Counting the levels of SiF²²⁺ under −8 at R = 4

An electron in ℝ³ has H = −½Δ − 14/r_A − 9/r_B in atomic units, with A and B fixed 4 apart. How many states, not counting spin, lie below E = −8?

Intervals for energies are rounded outwards (lower ends down, upper ends up). The percentage comes from the printed numbers.

The united atom, of charge 23, has n < 23/4 there, or 1 + 4 + 9 + 16 + 25 = 55 states. Separate atoms, each shifted by the other charge over R, have 1 + 4 + 9 + 16 = 30 on A under −23/4 and 1 + 4 = 5 on B under −9/2. The classical phase space holds 33.5. None of this is a proof.

With ξ = (r_A+r_B)/4, η = (r_B−r_A)/4 and axial angular momentum ±m, 2r_Ar_B(H + 8) splits into
X = −∂(ξ²−1)∂ + m²/(ξ²−1) + 64(ξ²−1) − 92ξ and Y = −∂(1−η²)∂ + m²/(1−η²) + 64(1−η²) − 20η.
Its positive prefactor keeps the number of negative directions, so each pair of eigenvalues with αᵢ + βⱼ < 0 is one level under −8, whose united-atom name has l = j+m and n = i+l+1. On Laguerre and Legendre series X and Y are diagonal plus squares. Dropping all squares gives αᵢ ≥ 16(2i+m+1) − m²/4 − 119.3125 and βⱼ ≥ l(l+1) − 20. Keeping the squares among the first N and L coefficients raises these floors, and setting the other coefficients to zero gives ceilings. That brackets the number of levels at each m:
N | L | m=0 | m=1 | m=2 | m=3 | m≥4 | states | time
0 | 0 | 0–34 | 0–25 | 0–17 | 0–11 | 0–8 | 0–156 | 1 ms
2 | 3 | 5–29 | 4–21 | 1–11 | 0–5 | 0–3 | 15–109 | 7 ms
3 | 5 | 9–24 | 5–15 | 1–6 | 1 | 0 | 23–68 | 8 ms
4 | 7 | 10–20 | 7–10 | 3–4 | 1 | 0 | 32–50 | 10 ms
5 | 9 | 14–15 | 7 | 3 | 1 | 0 | 36–37 | 10 ms
6 | 12 | 14 | 7 | 3 | 1 | 0 | 36 | 20 ms

Here are the eigenvalues, each certified to a unit in its last place, and the last β with which each α has a negative sum. All of them grow with m, so the first empty m ends the list.
m = 0: α = −81.68, −57.27, −27.87, 5.48, …; β = −3.75, 26.67, 33.55, 51.97, 57.22, 68.77, 77.77, 90.95, …. −81.68 pairs up to 77.77 (1sσ to 7iσ); −57.27 pairs up to 57.22 (2sσ to 6gσ); −27.87 pairs up to 26.67 (3sσ, 4pσ).
m = 1: α = −70.8, −43.7, −12.2, …; β = 12.5, 40.7, 46.8, 62.1, 67.4, 78.7, …. −70.8 pairs up to 67.4 (2pπ to 6hπ); −43.7 pairs up to 40.7 (3pπ, 4dπ).
m = 2: α = −59.60, −29.99, 3.50, …; β = 28.80, 54.39, 59.74, …. −59.60 pairs up to 54.39 (3dδ, 4fδ); −29.99 pairs up to 28.80 (4dδ).
m = 3: α = −48.1, −16.2, …; β = 45.1, 67.6, …. −48.1 pairs up to 45.1 (4fφ).
m = 4: α = −36.3, …; β = 61.5, …. No sum is negative.
That makes exactly 14 + 2×(7 + 3 + 1) = 36 states.

Compared with the united atom, 6hπ, 6hσ, 6gσ and 7iσ have sunk below −8 while 14 levels have risen above −8. The last level in is 6gσ, in [−8.0066, −8.0065], and the first out is 5gδ, in [−7.9830, −7.9829]. Phase space was 6.9% too low.

At R = 2, X's last terms become 16(ξ²−1) − 46ξ, and Y's 16(1−η²) − 10η.
m = 0: α = −45.38, −35.80, −21.50, −3.68, 17.02, …; β = −1.75, 12.48, 15.27, 21.60, 28.81, 38.57, 50.42, …. −45.38 pairs up to 38.57 (1sσ to 6hσ); −35.80 pairs up to 28.81 (2sσ to 6gσ); −21.50 pairs up to 15.27 (3sσ to 5dσ); −3.68 pairs up to −1.75 (4sσ).
m = 1: α = −42.6, −29.9, −13.5, 5.9, …; β = 6.5, 17.7, 21.5, 29.2, 38.8, 50.6, …. −42.6 pairs up to 38.8 (2pπ to 6hπ); −29.9 pairs up to 29.2 (3pπ to 6gπ); −13.5 pairs up to 6.5 (4pπ).
m = 2: α = −39.11, −23.90, −5.72, …; β = 14.90, 23.69, 30.01, 39.43, …. −39.11 pairs up to 30.01 (3dδ to 5gδ); −23.90 pairs up to 23.69 (4dδ, 5fδ).
m = 3: α = −35.1, −17.9, …; β = 23.5, 31.8, 40.5, …. −35.1 pairs up to 31.8 (4fφ, 5gφ).
m = 4: α = −30.8, …; β = 33.0, …. No sum is negative.
That makes exactly 15 + 2×(10 + 5 + 2) = 49 states. From R = 4, the list gains 4pπ, 4sσ, 5gφ, 5gδ, 5fδ, 5fπ, 5dσ and 6gπ but loses 7iσ.

At R = 8, X's last terms become 256(ξ²−1) − 184ξ, and Y's 256(1−η²) − 40η.
m = 0: α = −157.1, −100.8, −39.9, 25.1, …; β = −7.8, 54.7, 69.7, 112.8, 126.5, 165.8, …. −157.1 pairs up to 126.5 (1sσ to 5gσ); −100.8 pairs up to 69.7 (2sσ to 4dσ); −39.9 pairs up to −7.8 (3sσ).
m = 1: α = −130.1, −71.4, −8.4, …; β = 24.5, 84.9, 99.2, 140.5, …. −130.1 pairs up to 99.2 (2pπ to 4fπ); −71.4 pairs up to 24.5 (3pπ).
m = 2: α = −102.9, −41.9, …; β = 56.8, 114.9, …. −102.9 pairs up to 56.8 (3dδ).
m = 3: α = −75.5, …; β = 89.0, …. No sum is negative.
That makes exactly 9 + 2×(4 + 1) = 19 states. From R = 4, the list loses 4fφ, 4fδ, 4dδ, 4dπ, 4pσ, 5gπ, 5fσ, 6hπ, 6hσ, 6gσ and 7iσ.